What does it cost to align the spins of Sb²⁹⁺?

Sb²⁹⁺ (titanium-like antimony) has 22 electrons and a fixed nucleus, with H = Σᵢ(−½∇ᵢ² − 51/rᵢ) + W (continuum, nonrelativistic, atomic units), where W sums 1/rᵢⱼ over 231 pairs. Bound the lowest energy E(S) at total spin S = 0, 2, 3, 5, 6, 7, 8, 10 and 11, and compare it with the ground state's, E₀.

Bounds, including those on the percentage cost of full polarization, are rounded outwards (lower ones down, upper ones up). Gaps and percentages come from the printed numbers.

The Hartree–Fock determinant [Ar] 3d⁴ ⁵D gives E₀ ≤ −5765. A multiplet of spin S or more has a component with 11 + S electrons up and 11 − S down, which fill levels separately. Without W, shell n holds n² of each at −1300.5/n²:

S | up, by shell | down, by shell | Σ 1/(2n²) | E(S) ≥
0 | 1 + 4 + 6 | 1 + 4 + 6 | 8/3 | −6936
2 | 1 + 4 + 8 | 1 + 4 + 4 | 8/3 | −6936
3 | 1 + 4 + 9 | 1 + 4 + 3 | 8/3 | −6936
5 | 1 + 4 + 9 + 2 | 1 + 4 + 1 | 377/144 | −6810
6 | 1 + 4 + 9 + 3 | 1 + 4 | 83/32 | −6747
7 | 1 + 4 + 9 + 4 | 1 + 3 | 5/2 | −6503
8 | 1 + 4 + 9 + 5 | 1 + 2 | 77/32 | −6259
10 | 1 + 4 + 9 + 7 | 1 | 71/32 | −5771
11 | 1 + 4 + 9 + 8 | 0 | 7/4 | −4552

This already excludes S = 11 for the ground state. Smearing the 22 electrons to Gaussians of width s lowers their repulsion, and their difference from a screening charge (charges q shaped like exp(−r²/a²)) has a positive Coulomb energy. Dropping that square gives Onsager's inequality W ≥ Σᵢu(rᵢ) − D, with u(r) = maxₛ[Σq erf(r/√(a² + s²))/r − 1/(√(2π)s)] and D = ΣΣqq′/√(π(a² + a′²)). That leaves independent electrons, whose lowest levels we add up. In −½∇² − 51/r + u with no condition on the spin, (q, a) = (1.9, 0.03), (7, 0.092), (13, 0.27) gives D ≤ 1127.86 and, per electron, the lower bounds 1s² −1136.83, 2s² −212.29, 2p⁶ −203.44, 3s² −74.09, 3p⁶ −70.50, 3d⁴ −64.13, so E₀ ≥ −4746.58 − 1127.86 ≥ −5875.

Refitting the screening for each S, and taking a determinant of that spin, brackets each excitation energy:

S | determinant | E(S) ≤ | E(S) ≥ | E(S) − E₀
0 | [Ar] 3d⁴ | −5764 | −5875 | 0 to 111
2 | [Ar] 3d⁴ | −5765 | −5875 | 0 to 110
3 | [Ne] 3s² 3p⁵ 3d⁵ | −5759 | −5868 | 0 to 116
5 | [Ne] 3s² 3p³ 3d⁵ 4s 4p | −5694 | −5799 | 0 to 181
6 | [Ne] 3s 3p³ 3d⁵ 4s 4p² | −5657 | −5759 | 6 to 218
7 | 1s² 2s² 2p⁵ 3s 3p³ 3d⁵ 4s 4p³ | −5491 | −5585 | 180 to 384
8 | 1s² 2s² 2p⁴ 3s 3p³ 3d⁵ 4s 4p³ 4d | −5318 | −5405 | 360 to 557
10 | 1s² 2s 2p³ 3s 3p³ 3d⁵ 4s 4p³ 4d³ | −4954 | −5025 | 740 to 921
11 | 1s 2s 2p³ 3s 3p³ 3d⁵ 4s 4p³ 4d⁴ | −3827 | −3879 | 1886 to 2048

Here are the certificates for four of these rows. For S = 5, (q, a) = (1.7, 0.029), (5.9, 0.085), (9.4, 0.21), (5, 0.45) and D ≤ 1081.22 (the unrounded sum of self-energies near 39.8, 163, 168, 22.2 and cross terms near 126, 85.1, 21.3, 276, 72.7, 107). For S = 6, (q, a) = (1.7, 0.029), (5.6, 0.083), (8.9, 0.2), (5.7, 0.47) and D ≤ 1053.20 (the unrounded sum of self-energies near 39.8, 151, 158, 27.6 and cross terms near 122, 84.5, 23.2, 260, 75.5, 112). For S = 8, (q, a) = (1.7, 0.029), (4.3, 0.083), (8.7, 0.2), (7.3, 0.5) and D ≤ 924.39 (the unrounded sum of self-energies near 39.8, 88.9, 151, 42.5 and cross terms near 93.8, 82.6, 28.0, 195, 69.9, 133). For S = 11, (q, a) = (0.99, 0.039), (3.2, 0.089), (8.1, 0.21), (9.7, 0.5) and D ≤ 717.08 (the unrounded sum of self-energies near 10.0, 45.9, 125, 75.1 and cross terms near 36.8, 42.4, 21.6, 128, 69.0, 163). Lower bounds on the filled levels:

subshell | S = 5 | S = 6 | S = 8 | S = 11
1s | 1↑ 1↓ −1140.51 | 1↑ 1↓ −1142.00 | 1↑ 1↓ −1156.48 | 1↑ −1192.08
2s | 1↑ 1↓ −214.74 | 1↑ 1↓ −216.33 | 1↑ 1↓ −224.54 | 1↑ −239.67
2p | 3↑ 3↓ −206.05 | 3↑ 3↓ −207.66 | 3↑ 1↓ −217.05 | 3↑ −234.85
3s | 1↑ 1↓ −75.63 | 1↑ −76.68 | 1↑ −79.66 | 1↑ −84.82
3p | 3↑ −72.10 | 3↑ −73.19 | 3↑ −76.47 | 3↑ −82.30
3d | 5↑ −65.85 | 5↑ −67.07 | 5↑ −70.85 | 5↑ −77.35
4s | 1↑ −37.42 | 1↑ −37.89 | 1↑ −38.86 | 1↑ −40.59
4p | 1↑ −35.91 | 2↑ −36.39 | 3↑ −37.45 | 3↑ −39.36
4d | empty | empty | 1↑ −35.05 | 4↑ −37.04

So E(5) ≥ −4716.94 − 1081.22 ≥ −5799, E(6) ≥ −4704.89 − 1053.20 ≥ −5759, E(8) ≥ −4479.82 − 924.39 ≥ −5405 and E(11) ≥ −3161.60 − 717.08 ≥ −3879. As −5759 > −5765, every ground state of Sb²⁹⁺ has S ≤ 5. S = 5 is not excluded: its determinant is 71 above the best one, but its gap is 105. Between neighbouring rows the bounds prove E(6) < E(7), E(7) < E(8), E(8) < E(10) and E(10) < E(11).

Each gap, split by evaluating the steps in the determinant, against its exchange energy X (uncertified):

S | gap | smearing loss | dropped square | the rest | X | gap/X
0 | 111 | 49 | 60 | 2 | 121 | 0.92
2 | 110 | 49 | 59 | 2 | 122 | 0.90
3 | 109 | 48 | 59 | 2 | 123 | 0.89
5 | 105 | 46 | 57 | 2 | 121 | 0.87
6 | 102 | 44 | 55 | 3 | 121 | 0.84
7 | 94 | 41 | 51 | 2 | 116 | 0.81
8 | 87 | 37 | 48 | 2 | 112 | 0.78
10 | 71 | 30 | 39 | 2 | 108 | 0.66
11 | 52 | 19 | 32 | 1 | 96.2 | 0.54

From S = 0 to 11 the antiparallel pairs, which no Fermi hole keeps apart, go from 121 to 0, and the smearing loss from 40% to 20% of X. Full polarization costs between 32.7% and 34.9% of the total binding energy.